The vorticity at which a superconducting ring nucleates in a non-uniform field

The linearized Ginzburg–Landau operator H = (−i∇ − A)² + 4r² acts on the continuum ring 1/2 < r < 1, with ∂ψ/∂r = 0 at r = 1/2 and ∂ψ/∂r = 0 at r = 1. The field is B = 10 − 8r², in the hole too, so A_φ = 5r − 2r³. Which angular factor e^(imφ) has the lowest level E, and what is E?

Bounds are rounded outwards (lower ones down, upper ones up). Gaps come from the printed numbers.

The enclosed flux is Φ = 5r² − 2r⁴ quanta, and sector m has the potential (m − Φ)²/r² + 4r². Since 1.125 ≤ Φ ≤ 3, any m < 1 or m > 3 has a higher potential everywhere than the nearer of those two, and can't be lowest. Put r = 1/2 + ½x and call the radial function f(x). For f > 0 obeying the boundary conditions, a sector's lowest level lies within the range of Hf/f (Barta). When its numerator and denominator are expanded in x^j(1 − x)^(n − j), with n the larger degree, Hf/f is a weighted mean of the ratios of their coefficients. Numerical solutions suggest separating the sectors at 4.1.

m = 2: Hf = [−(64 + 128x + 64x²)f″ − (64 + 64x)f′ + (65 − 160x + 296x² + 248x³ − 82x⁴ − 64x⁵ + 8x⁶ + 8x⁷ + x⁸)f]/(16 + 32x + 16x²), with f′(1) = 0 and f′(0) = 0.
  f = 15 − 6x³ + 7x⁴ − 2x⁵, f′ = −18x² + 28x³ − 10x⁴,
  Hf/f = (975 − 96x + 4824x² − 3198x³ − 1223x⁴ − 786x⁵ + 1024x⁶ + 1756x⁷ − 671x⁸ − 332x⁹ + 136x¹⁰ + 34x¹¹ − 9x¹² − 2x¹³)/(240 + 480x + 240x² − 96x³ − 80x⁴ + 96x⁵ + 48x⁶ − 32x⁷).
The ratios are 975/240 ≈ 4.06, 12579/3600 ≈ 3.49, 79722/24720 ≈ 3.23, 322380/102864 ≈ 3.13, 908122/289360 ≈ 3.14, 1847562/581136 ≈ 3.18, 2755936/857616 ≈ 3.21, 3025688/942352 ≈ 3.21, 2434840/771840 ≈ 3.15, 1419320/466080 ≈ 3.05, 586240/202016 ≈ 2.90, 164672/59616 ≈ 2.76, 28800/10752 ≈ 2.68, 2432/896 ≈ 2.71, all below 4.1.

m = 1: Hf = [−(64 + 128x + 64x²)f″ − (64 + 64x)f′ + (17 + 96x + 360x² + 184x³ − 98x⁴ − 64x⁵ + 8x⁶ + 8x⁷ + x⁸)f]/(16 + 32x + 16x²).
  f = 6 − 4x² + 4x³ − x⁴, f′ = −8x + 12x² − 4x³,
  Hf/f = (614 + 576x + 44x² + 276x³ − 637x⁴ + 224x⁵ + 816x⁶ − 272x⁷ − 184x⁸ + 64x⁹ + 20x¹⁰ − 4x¹¹ − x¹²)/(96 + 192x + 32x² − 64x³ + 48x⁴ + 32x⁵ − 16x⁶).
The ratios are 614/96 ≈ 6.40, 7944/1344 ≈ 5.91, 46904/8480 ≈ 5.53, 167476/31936 ≈ 5.24, 402797/80112 ≈ 5.03, 686712/141344 ≈ 4.86, 850420/180304 ≈ 4.72, 771920/168000 ≈ 4.59, 511972/113776 ≈ 4.50, 243680/54752 ≈ 4.45, 79616/17808 ≈ 4.47, 16128/3520 ≈ 4.58, 1536/320 ≈ 4.80, all above 4.1.

m = 3: Hf = [−(64 + 128x + 64x²)f″ − (64 + 64x)f′ + (241 − 416x + 232x² + 312x³ − 66x⁴ − 64x⁵ + 8x⁶ + 8x⁷ + x⁸)f]/(16 + 32x + 16x²).
  f = 6 + 7x² − 12x³ + 8x⁴ − 2x⁵, f′ = 14x − 36x² + 32x³ − 10x⁴,
  Hf/f = (550 − 576x + 6663x² − 8796x³ + 5716x⁴ − 1594x⁵ − 1470x⁶ + 2424x⁷ − 322x⁸ − 420x⁹ + 103x¹⁰ + 36x¹¹ − 8x¹² − 2x¹³)/(96 + 192x + 208x² + 32x³ − 144x⁴ + 32x⁵ + 64x⁶ − 32x⁷).
The ratios are 550/96 ≈ 5.73, 6574/1440 ≈ 4.57, 42651/10000 ≈ 4.27, 183781/42448 ≈ 4.33, 550751/122496 ≈ 4.50, 1176155/253088 ≈ 4.65, 1822432/384416 ≈ 4.74, 2070368/434176 ≈ 4.77, 1727676/364576 ≈ 4.74, 1051276/224896 ≈ 4.67, 457568/99152 ≈ 4.61, 136768/29616 ≈ 4.62, 25600/5376 ≈ 4.76, 2304/448 ≈ 5.14, all above 4.1.

So the ground state has m = 2. Polynomials fitted to flatten Hf/f about the numerical energies, checked exactly, for it and for m = 3, which lies about 1.65 higher:
degree | E ≥ | E ≤ | m = 3 level ≥ | ≤ | E's gap/splitting | seconds
3 | 2.3 | 5.1 | 2.2 | 9.7 | 1.7 | 0.01
4 | 2.5 | 3.7 | 3.6 | 6.0 | 0.73 | 0.01
6 | 3.056 | 3.106 | 4.64 | 4.82 | 0.030 | 0.02
8 | 3.0785 | 3.0819 | 4.719 | 4.735 | 0.0021 | 0.02
11 | 3.080156 | 3.080196 | 4.72679 | 4.72700 | 2.4e-5 | 0.03
15 | 3.080175702 | 3.080175783 | 4.72689662 | 4.72689714 | 4.9e-8 | 0.06

The candidate sectors' lowest levels are about 4.940 (m = 1), 3.080 (m = 2) and 4.727 (m = 3). The commutator bound H ≥ B + 4r² would claim 6, which is false here: it omits a boundary term.

The lowest sector as B is scaled:
factor | m | lower | upper
0.3 | 1 | 2.8306 | 2.8307
0.55 | 1 | 2.6831 | 2.6832
0.85 | 2 | 3.0665 | 3.0666
1 | 2 | 3.0801 | 3.0802
1.1 | 2 | 3.2837 | 3.2838
So E is lower at factor 0.55 than at 0.3, although the field is stronger.